Density-matrix conditions for a seven-site cluster with eight bonds in the Hubbard model

The seven sites have one orbital each, and the eight bonds are 1–2–…–7, 2–5 and 3–7. The Hamiltonian is H = −t Σ hᵢⱼ + U Σ nᵢ↑nᵢ↓, where hᵢⱼ = Σσ (c†ᵢσ cⱼσ + h.c.) hops along a bond. Here t = 1 and U = 4, so energies are in units of t.

We bound E₀, the lowest energy of this finite lattice model with five electrons and any spin, by minimizing ⟨H⟩ under conditions that every two-electron density matrix obeys. The dual solutions are verified in interval arithmetic.

Bounds are rounded outwards (lower ones down, upper ones up). Gaps, gains and their percentages come from the printed numbers.

The one-electron levels are −2.465, −1, −0.618, −0.510, 0.700, 1.618 and 2.275, so five free electrons leave an open shell, with one in the orbital at −0.618. The best determinant found gives E₀ ≤ −4.951 and a Lanczos vector of spin 1/2 over 735 determinants gives E₀ ≤ −5.495, a correlation energy of 0.544.

Averaged over spin rotations and the symmetry (3↔5, 6↔7), the one- and two-electron density matrices have 365 distinct entries, which fix ⟨H⟩ and are tied by ⟨Σnᵢ⟩ = 5 and ⟨c†c(Σnᵢ − 5)⟩ = 0. Condition D asks for ⟨A†A⟩ ≥ 0 for every combination A of products cc, which gives blocks of 28 singlet and 21 triplet pairs. Alone, it lets all 10 electron pairs take the ground state of two electrons with the one-body terms divided by 4. That energy is at least −1.0691 for a singlet and −0.8663 for a triplet, so E₀ ≥ 10×(−1.0691) = −10.6910. This puts 4.42 electrons in one orbital.

Q does the same for c†c†, and G for c†c less a constant, with 49 charge and 49 spin operators. T1 and T2 ask for ⟨A†A + AA†⟩ ≥ 0 with A made of ccc or of c†cc, in which three-electron terms cancel; T2 has 343 spin-½ and 147 spin-3/2 operators. Symmetry splits the blocks further.

conditions | largest block | seconds | E₀ ≥ | gap/correlation energy
DQ | 18 | 0.1 | −6.403 | 167%
DG | 29 | 0.2 | −5.898 | 74%
DQG | 29 | 0.3 | −5.833 | 62%
DQG + T1 | 60 | 0.5 | −5.739 | 45%
DQG + T2 terms within a bond | 32 | 0.2 | −5.833 | 62%
DQG + T2 terms on any two sites | 77 | 0.3 | −5.801 | 56%
DQG + T1 + T2 | 185 | 3.7 | −5.603 | 20%
DQG at Sᶻ = ½, without the spin average | 57 | 1.8 | −5.770 | 51%

The optima found violate the missing conditions by these lowest eigenvalues, for A with a unit vector of coefficients over distinct products of spin orbitals.

optimum | Q (singlet, triplet) | G (charge, spin) | T1 (spin ½, 3/2) | T2 (spin ½, 3/2)
D | −1.3, −1.3 | −1.2, −6.6 | −1.4, −1.4 | −6.6, −6.6
DQ | imposed | −0.16, −0.25 | −0.10, −0.10 | −0.28, −0.31
DG | −0.073, ≥ 0 | imposed | −0.088, −0.012 | −0.12, −0.037
DQG | imposed | imposed | −0.030, −0.0047 | −0.058, −0.026
DQG + T1 | imposed | imposed | imposed | −0.034, −0.025

A most violated T2 operator at the DQG optimum has 1%, 52% and 47% of its weight on one, two and three sites. Of the 0.230 that T1 and T2 gain together, T1 alone brings 41% and T2 within bonds 0%. Taking one block out of DQG lowers its unrounded bound by 0.861 for D's singlets, 0.241 for G's spin block, 0.065 for Q's singlets, 0.036 for G's charge block and 0.023 for D's triplets, and by under 0.001 for Q's triplets. Some of the uncertified optimal moments compare with the symmetry-averaged trial state's as follows.

moment | DQ | DQG | all five | trial state
⟨n₁⟩ | 0.717 | 0.724 | 0.729 | 0.747
⟨n₂⟩ | 0.743 | 0.704 | 0.703 | 0.696
⟨n₃⟩ | 0.705 | 0.711 | 0.721 | 0.749
⟨n₄⟩ | 0.582 | 0.656 | 0.639 | 0.605
⟨n₆⟩ | 0.775 | 0.747 | 0.744 | 0.728
⟨n₁↑n₁↓⟩ | 0.008 | 0.012 | 0.016 | 0.018
⟨n₂↑n₂↓⟩ | 0.024 | 0.040 | 0.051 | 0.056
⟨n₃↑n₃↓⟩ | 0.011 | 0.030 | 0.044 | 0.056
⟨n₄↑n₄↓⟩ | 0.004 | 0.015 | 0.022 | 0.027
⟨n₆↑n₆↓⟩ | 0.013 | 0.019 | 0.024 | 0.024
⟨h₁₂⟩ | 1.147 | 1.029 | 1.030 | 1.025
⟨h₂₃⟩ | 0.703 | 0.713 | 0.733 | 0.732
⟨h₃₄⟩ | 0.848 | 0.827 | 0.827 | 0.851
⟨h₃₇⟩ | 0.740 | 0.762 | 0.786 | 0.823
⟨h₆₇⟩ | 1.012 | 0.852 | 0.786 | 0.698
⟨S₁·S₂⟩ | −0.339 | −0.181 | −0.183 | −0.171
⟨S₂·S₃⟩ | −0.148 | −0.099 | −0.096 | −0.096
⟨S₃·S₄⟩ | −0.176 | −0.132 | −0.132 | −0.151
⟨S₃·S₇⟩ | −0.110 | −0.068 | −0.067 | −0.053
natural occupation 2 | 1.741 | 1.398 | 1.383 | 1.433
natural occupation 3 | 0.705 | 0.809 | 0.876 | 0.991
natural occupation 4 | 0.416 | 0.678 | 0.643 | 0.519

As U varies, the first three rungs give these lower bounds.

U | best determinant | trial spin | E₀ ≤ | DQ | DG | DQG | last gap/correlation energy
−4 | −12.039 | 1/2 | −12.689 | −41.332 | −13.903 | −13.893 | 185%
1 | −6.683 | 1/2 | −6.773 | −6.951 | −6.817 | −6.808 | 39%
2 | −5.968 | 1/2 | −6.206 | −6.667 | −6.357 | −6.332 | 53%
4 | −4.951 | 1/2 | −5.495 | −6.403 | −5.898 | −5.833 | 62%
8 | −4.077 | 1/2 | −4.845 | −6.209 | −5.545 | −5.450 | 79%
16 | −3.910 | 1/2 | −4.418 | −6.089 | −5.328 | −5.216 | 157%